The 3sσ level of NaH¹¹⁺ at R = 1.5 bohr

An electron in ℝ³ has H = −½Δ − 11/r_A − 1/r_B in atomic units, with A and B fixed 1.5 apart. In ξ = (r_A+r_B)/1.5 and η = (r_B−r_A)/1.5, 3sσ has axial angular momentum m = 0, 2 nodes in ξ and no node in η. We enclose the 3sσ eigenvalue E.

Bounds are rounded outwards (lower ones down, upper ones up). Gaps and percentages come from the printed numbers, unless stated otherwise.

At R = 0 the level is the 3s state of charge 12, at −8. At large R, 3sσ becomes A's n = 3 parabolic state with n₁ = 2, n₂ = 0, at −121/18. The multipole series −121/18 − 1/R + 9/(11R²) − 72/(121R³) estimates −7.202, without proof.

With E = −(8/9)p², 2r_Ar_B(H−E) splits into
X = −∂(ξ²−1)∂ + p²(ξ²−1) − 18ξ on ξ > 1 and Y = −∂(1−η²)∂ + p²(1−η²) − 15η on |η| < 1.
Let α be X's third eigenvalue, and β Y's lowest. Both grow with p, and they cancel at the p of 3sσ. So any p and λ with α ≥ λ ≥ −β prove E ≥ −(8/9)p², and the reverse inequalities prove the reverse.

For a lower bound take p = 2.85 and λ = 8, and put ν = 18/2p = 60/19 and x = 5.7(ξ−1). Expand in Laguerre functions, f = e^(−x/2) Σ cₖLₖ(x). X is the diagonal 11.4(k+1/2) − ν(ν−1) − 18, plus D†D with D = x d/dx + x/2 − 41/19. D†D is a sum of squares that link neighbouring k. Dropping the squares that reach k ≥ 4 can only lower X − 8. It leaves a diagonal tail ≥ 18.4 and this form, exact in the proof and rounded here:
−27.11c₀² − 15.71c₁² − 4.314c₂² + 7.086c₃² + (2.158c₀ + c₁)² + (1.158c₁ + 2c₂)² + (0.1579c₂ + 3c₃)².
Gaussian elimination, here and below on the exact form, gives the pivots −22.5 (c₀), −13.2 (c₁), 0.118 (c₂), 14.2 (c₃). Each negative one counts an eigenvalue under λ, and with 2 negative pivots, α ≥ 8.

On series Σ (2l+1)uₗPₗ(η) of Legendre polynomials, Y + 8 has the form Σ [(2l+1)(l²+l−7)uₗ² + 15(l+1)(uₗ−uₗ₊₁)² + 8.1225(l+1)(l+2)(uₗ−uₗ₊₂)²/(2l+3)]. Dropping the squares that reach l ≥ 6 leaves a tail ≥ 35 and this symmetric 6×6 band matrix:
l | diagonal | to l+1 | to l+2 | pivot
0 | 13.42 | −15 | −5.415 | 13.4
1 | 39.75 | −30 | −9.747 | 23.0
2 | 89.34 | −45 | −13.92 | 30.6
3 | 167.8 | −60 | −18.05 | 44.7
4 | 265.9 | −75 | – | 88.6
5 | 346.1 | – | – | 201
With no negative pivot, β ≥ −8 and E ≥ −(8/9)(2.85)² ≥ −7.22.

For an upper bound keep every square, but set the coefficients with k ≥ 4 or l ≥ 6 to zero, which can only raise α and β. At p = 2.83, λ = 7.85 and ν = 900/283, X − 7.85 gives
−27.12c₀² − 15.80c₁² − 4.484c₂² + 6.836c₃² + (2.180c₀ + c₁)² + (1.180c₁ + 2c₂)² + (0.1802c₂ + 3c₃)² + (−0.8198c₃)²,
with pivots −22.4 (c₀), −13.2 (c₁), −0.0289 (c₂), 26.6 (c₃), so α < 7.85. Y + 7.85 gives Σ [(2l+1)(l²+l−7.15)uₗ² + 15(l+1)(uₗ−uₗ₊₁)² + 8.0089(l+1)(l+2)(uₗ−uₗ₊₂)²/(2l+3)], which is about −3.5 at (u₀, u₁, u₂, u₃, u₄, u₅) = (16, 12, 7, 3, 1, 0). So β < −7.85 and E < −7.11.

Keeping N Laguerre and L Legendre terms, and tuning p, gives these bounds on E. The spreads are the distances between the two bounds on α, and on β, at the true p.
N | L | α spread | β spread | lower | upper | gap/(−E) | time
0 | 0 | – | – | −12.0 | none | – | 6 ms
4 | 2 | 0.0007 | 10 | −9.29 | −5.95 | 47% | 9 ms
4 | 4 | 0.0007 | 2 | −7.61 | −7.07 | 7.6% | 9 ms
4 | 6 | 0.0007 | 0.04 | −7.161 | −7.148 | 0.18% | 8 ms
4 | 8 | 0.0007 | 0.0002 | −7.14993 | −7.14964 | 0.0041% | 7 ms
5 | 10 | 3×10⁻⁵ | 4×10⁻⁷ | −7.1497485 | −7.1497396 | 0.00012% | 6 ms
6 | 10 | 2×10⁻⁶ | 4×10⁻⁷ | −7.14974350 | −7.14974288 | 8.7×10⁻⁶% | 7 ms
The first row, with no squares, solves 10p + 9/p − 81/p² = 33. With long cuts but one whole group of squares omitted, the bound is −8.57 without D†D (20% too low), −8.02 without 15(1−η) (12% too low) and −7.91 without p²(1−η²) (11% too low). The estimate −7.202 was 0.73% too low.

Uncertified, the eigenfunctions of X and Y for 3sσ have ⟨ξ⟩ = 1.781, ⟨ξ²⟩ = 3.615, ⟨η⟩ = 0.863 and ⟨η²⟩ = 0.763. So ⟨1/r_A⟩ = (4/3)(1.781 + 0.863)/(3.615 − 0.763) = 1.24, ⟨1/r_B⟩ = (4/3)(1.781 − 0.863)/(3.615 − 0.763) = 0.429. Their unrounded values give ⟨−½Δ⟩ = 6.88 and, by the virial theorem, dE/dR = 0.18.

Going through the united atom's n = 3 shell, cuts that reach a gap of 0.01% before rounding give:
level | ξ, η nodes | p | N | L | E
3sσ | 2, 0 | 2.8 | 4 | 8 | [−7.1500, −7.1496]
3pσ | 1, 1 | 2.9 | 3 | 9 | [−7.3231, −7.3226]
3pπ | 1, 0 | 2.8 | 3 | 8 | [−7.2186, −7.2179]
3dσ | 0, 2 | 3.0 | 3 | 10 | [−8.0307, −8.0305]
3dπ | 0, 1 | 2.9 | 3 | 9 | [−7.4945, −7.4943]
3dδ | 0, 0 | 2.9 | 2 | 7 | [−7.3165, −7.3161]
This proves 3dσ < 3dπ < 3pσ < 3dδ < 3pπ < 3sσ.